Bosons with frustrated hopping on the face-centred cubic lattice at fixed chemical potential: moment bootstrap

Each site of the infinite face-centred cubic lattice holds any number of bosons, n = b†b. A site has 12 neighbours.
H = Σ_⟨ij⟩ (b_i†b_j + h.c.) + 30 Σ n_i(n_i − 1) − 83 Σ n_i.
Bound e, the lowest energy per site over all particle numbers.

Bounds and proved ranges are rounded outwards (lower ends down, upper ends up). Gaps come from the rounded bounds.

For a first lower bound, dropping (b_i + b_j)†(b_i + b_j) ≥ 0 from every bond leaves 30n(n − 1) − 95n on each site. For n = 0, 1, 2, … this convex function starts 0, −95, −130, −105, −20, so e ≥ −130.

Trial states give the upper bounds −106 from mean-field theory, which has n = 2; −106.255 from a product of clusters of 4 sites.

The bootstrap works with the moments of a large periodic lattice's ground state, which stays a ground state when averaged over the space group, complex conjugation and the global phase. Let 1 be a neighbour of site 0, and average over the choices. Then
e = −83⟨n⟩ + 30⟨b†²b²⟩ + 12⟨b₀†b₁⟩.
Minimizing this under constraints that the ground state obeys gives a lower bound. For any operators O, the matrix ⟨O†O′⟩ is positive (positivity), and ⟨[H, O]⟩ = 0 (stationarity). As no O can lower the energy, the matrix G(O, O′) = ½⟨O†[H, O′] + O′†[H, O]⟩ is positive too (stability). For example,
G(b, b) = 83⟨n⟩ − 60⟨b†²b²⟩ − 12⟨b₀†b₁⟩
G(b†, b†) = −83 + 37⟨n⟩ + 60⟨b†²b²⟩ + 12⟨b₀†b₁⟩
G(n, n) = −12⟨b₀†b₁⟩
G(b², b²) = 106⟨b†²b²⟩ − 120⟨b†³b³⟩ − 24⟨b₀†²b₀b₁⟩
G(b†b², b†b²) = 23⟨b†²b²⟩ − 97⟨b†³b³⟩ − 60⟨b†⁴b⁴⟩ − 24⟨b₀†²b₀b₁⟩ − 12⟨b₀†³b₀²b₁⟩
G(b†², b†²) = −212 + 296⟨n⟩ + 614⟨b†²b²⟩ + 120⟨b†³b³⟩ + 48⟨b₀†b₁⟩ + 24⟨b₀†²b₀b₁⟩
G(b, b†b²) = 23⟨b†²b²⟩ − 60⟨b†³b³⟩ − 12⟨b₀†²b₀b₁⟩

The first rung is positivity for the operators 1, b₀², b₀³, and b, b† and n on site 0 and its 12 neighbours. Later rungs add stationarity and stability, which grow with the moments in use, and these groups of operators with their adjoints (not counting any that the first rung has):
hops (24 operators): b_i†b_j, n_j on bonds at site 0
cubics (122 operators): b_i, n_i b_i, n_i b_j, b_i†b_j² on the hops' bonds
pairs (49 operators): b_i², b_i b_j there
quartics (73 operators): b_i†²b_i², b_i†²b_i b_j, n_i n_j there
integers: ⟨O†(n₀ − m)(n₀ − m − 1)O′⟩ is positive, for m = 0…3 and O of degree 2 or less
Each dual certificate is checked in interval arithmetic. Its residual is controlled by a priori bounds ⟨b†ᵏbᵏ⟩ ≤ 2.6, 4.1, 4.7, 3.4, … for k = 1, 2, …, which follow from G(bᵏ, bᵏ) ≥ 0.

Each row keeps the earlier constraints. Where there was a choice, the first column shows the gap that each candidate would leave, and the best was taken. Gaps to −106.255 are relative to the size of the best trial state's hopping energy, which is 0.473.
gap if added | added | moments | largest matrix | e ≥ | gap | seconds (other candidates excluded)
– | first rung | 11 | 14 | −114.076 | 1653% | 0.03
– | stationarity and stability | 19 | 14 | −114.076 | 1653% | 0.05
hops 605%, cubics 1242%, pairs 1653%, quartics 1133%, integers 1653%* | hops | 117 | 38 | −109.119 | 605% | 0.2
cubics 497%, pairs 544%, quartics 316%, integers 605%* | quartics | 320 | 111 | −107.752 | 316% | 1
cubics 283%, pairs 316%, integers 300% | cubics | 913 | 111 | −107.595 | 283% | 16
pairs 283%, integers 256% | integers | 913 | 111 | −107.468 | 256% | 17
– | pairs | 913 | 111 | −107.466 | 256% | 21
The last rung has 40 stationarity equations. Its gap is 661% without stability, 497%* without quartics, 312% without hops, 300% without cubics, 283% without integers, 258% without stationarity and still 256% without pairs. An asterisk means that the solver stalled short of the optimum, and the entry is the best that was certified with those constraints or some of them.

Some optimal moments of the first and last rungs follow. They are uncertified, and quantities at an optimum use their unrounded values. Extremizing a moment on the last rung, with the energy held below the best trial state's, proves a range for it. A dash marks a first-rung moment that isn't in e, or a range that wasn't calculated.
moment | first rung | last rung | proved range
⟨n⟩ | 1.95 | 1.99 | 1.89 to 2.04
⟨b†²b²⟩ | 1.85 | 2.02 | 1.81 to 2.21
⟨b₀†b₁⟩ | −0.65 | −0.25 | −0.37 to −0.05
⟨n₀n₁⟩ | – | 3.948 | –
⟨b†³b³⟩ | – | 0.136 | –
At the last optimum, G(b, b†b²)² ≤ G(b, b) G(b†b², b†b²) reads 42.8² ≤ 46.9 × 43.0. The bounds leave open whether the density is exactly 2. In all, −107.466 ≤ e ≤ −106.255. Fitted to the last rung's moments, the operator A ≈ b₀ − 0.71n₀b₀ − 0.65 Σ_j b_j + 0.045n₀ Σ_j b_j + 0.52 Σ_j n_j b_j has ⟨A†A⟩ = 0.017 before rounding, against 2.0 for its first term alone, so its square is a nearly tight constraint.

With stationarity, stability, hops, quartics and cubics added, at other chemical potentials:
coefficient of Σ n | e ≥ | trial state's e | ⟨n⟩
−53 | −53.90 | −53.15 | 0.99 to 1.57
−68 | −78.35 | −76.30 | 1.51 to 2.05
−98 | −138.13 | −136.25 | 1.92 to 2.41
−113 | −172.35 | −167.07 | 1.99 to 2.82